Stability against breakup of charges (+2, −3, +3, −2) of masses (5, 1.5, 1, 1) in a plane

Four point charges move in a continuous plane, with H = Σ pᵢ²/2mᵢ + Σᵢ<ⱼ qᵢqⱼ/rᵢⱼ and ħ = 1. Particles 1 to 4 have charges +2, −3, +3, −2 and masses 5, 1.5, 1, 1. E is the bottom of the spectrum, at zero total momentum. Labels such as 12 name groups of particles. Is there a bound state, and by how much?

All bounds are rounded outwards (lower ones down, upper ones up), with T and the required −V rounded up. Percentages come from the printed numbers and, except the first trial function's, are rounded down.

By the HVZ theorem the continuum starts at the lowest breakup into two fragments. A trial energy proves binding only against lower bounds on those. A fragment with no attraction counts as 0, and a pair with attraction −g/r and ν = 1/mᵢ + 1/mⱼ has −2g²/ν. Triples are bounded below by a verified local energy (Barta) or by their pairs. Upper bounds come from Gaussians or from their own breakups. Rounded outwards:
12: g = 6, ν = 13/15, energy [−83.077, −83.076]
14: g = 4, ν = 1.2, energy [−26.667, −26.666]
23: g = 9, ν = 5/3, energy −97.2
34: g = 6, ν = 2, energy −36
123: [−113.936, −112.942], at least 16% below its pair 23
124: [−83.197, −83.076], not shown to be below its pair 12
134: [−36.055, −36.000], not shown to be below its pair 34
234: [−97.639, −97.260], at least 0.061% below its pair 23

The breakups are:
fragments | their charges | energy
14 + 23 | 0, 0 | [−123.867, −123.866]
12 + 34 | −1, +1 | [−119.077, −119.076]
123 + 4 | +2, −2 | [−113.936, −112.942]
234 + 1 | −2, +2 | [−97.639, −97.260]
124 + 3 | −3, +3 | [−83.197, −83.076]
134 + 2 | +3, −3 | [−36.055, −36.000]
13 + 24 | +5, −5 | 0
The lowest is 14 + 23.

A first trial function is exp(−Σ aᵢⱼrᵢⱼ²), with a₁₂ = 0.51, a₁₄ = 17, a₂₃ = 46, a₃₄ = 0.098 and the rest zero. Its kinetic energy is Σaν ≈ (0.51 × 13/15 + 17 × 1.2 + 46 × 5/3 + 0.098 × 2) ≈ 97.7. Each ⟨1/r⟩ is √(2π/Ω), where Ω is the pair's resistance in a network of conductances aᵢⱼ: Ω₁₂ = 1.647, Ω₁₃ = 1.662, Ω₁₄ = 0.05854, Ω₂₃ = 0.02170, Ω₂₄ = 1.687, Ω₃₄ = 1.701. The potential energy is −6 × 1.953 + 6 × 1.944 − 4 × 10.36 − 9 × 17.02 + 6 × 1.930 − 6 × 1.922 ≈ −194.6. The total, about −96.9, is 22% short of −123.867.

Sums of such Gaussians, with every aᵢⱼ locally optimized as a random search adds terms, under a growing cap on their widths, give in ball arithmetic the upper bounds U. Margins are relative, and rounded down.
Gaussians | U | margin below −123.867 | seconds
1 | −97.2 | −21.6% | 0.04
3 | −117.3 | −5.31% | 0.1
8 | −123.1 | −0.620% | 0.4
20 | −138.303 | 11.6% | 0.9
60 | −139.771 | 12.8% | 1.9
200 | −139.940 | 12.9% | 6.9

U first passes −123.867 with 20 Gaussians. The system is bound, by at least 16.0. A separate splitting of H into triples gives E ≥ −158.36, so the binding energy is at most 34.5.

In the last trial state (⟨1/r⟩ is rounded so as to raise the energy, and ⟨r⟩ is uncertified):
pairs | qᵢqⱼ | ⟨1/r⟩ | ⟨r⟩ | ⟨r⟩ of the pair alone
12 | −6 | 21.831 | 0.102 | 0.0722
13 | +6 | 9.4648 | 0.164 | –
14 | −4 | 10.198 | 0.185 | 0.150
23 | −9 | 16.513 | 0.130 | 0.0926
24 | +6 | 7.5660 | 0.207 | –
34 | −6 | 10.277 | 0.188 | 0.167
Its potential energy is thus V ≤ −279.87, and its kinetic energy is found to be T ≤ 73.462/m₁ + 91.537/m₂ + 44.411/m₃ + 19.813/m₄. For other masses the same state, best dilated, gives E ≤ −V²/(4T). That proves binding if it's below each breakup whose fragments don't have opposite charges, since a 1/r tail binds any that do. For example:
change | T | E ≤ | those breakups ≥ | verdict
m₁ × 0.8 | 143.62 | −136.34 | −122.80 (14 + 23) | bound
m₁ × 1.25 | 137.01 | −142.92 | −124.79 (14 + 23) | bound
m₂ × 0.8 | 155.20 | −126.17 | −115.04 (14 + 23) | bound
m₂ × 1.25 | 127.74 | −153.29 | −132.32 (14 + 23) | bound
m₃ × 0.8 | 151.05 | −129.63 | −111.19 (14 + 23) | bound
m₃ × 1.25 | 131.06 | −149.41 | −137.13 (14 + 23) | bound
m₄ × 0.8 | 144.90 | −135.14 | −119.27 (14 + 23) | bound
m₄ × 1.25 | 135.98 | −144.00 | −129.20 (14 + 23) | bound
At the original masses it's enough that −V ≥ 263.33 > √(4 × 139.95 × 123.867). The repulsions add up to at most 102.2 and can only raise thresholds, so they could all be 16% stronger.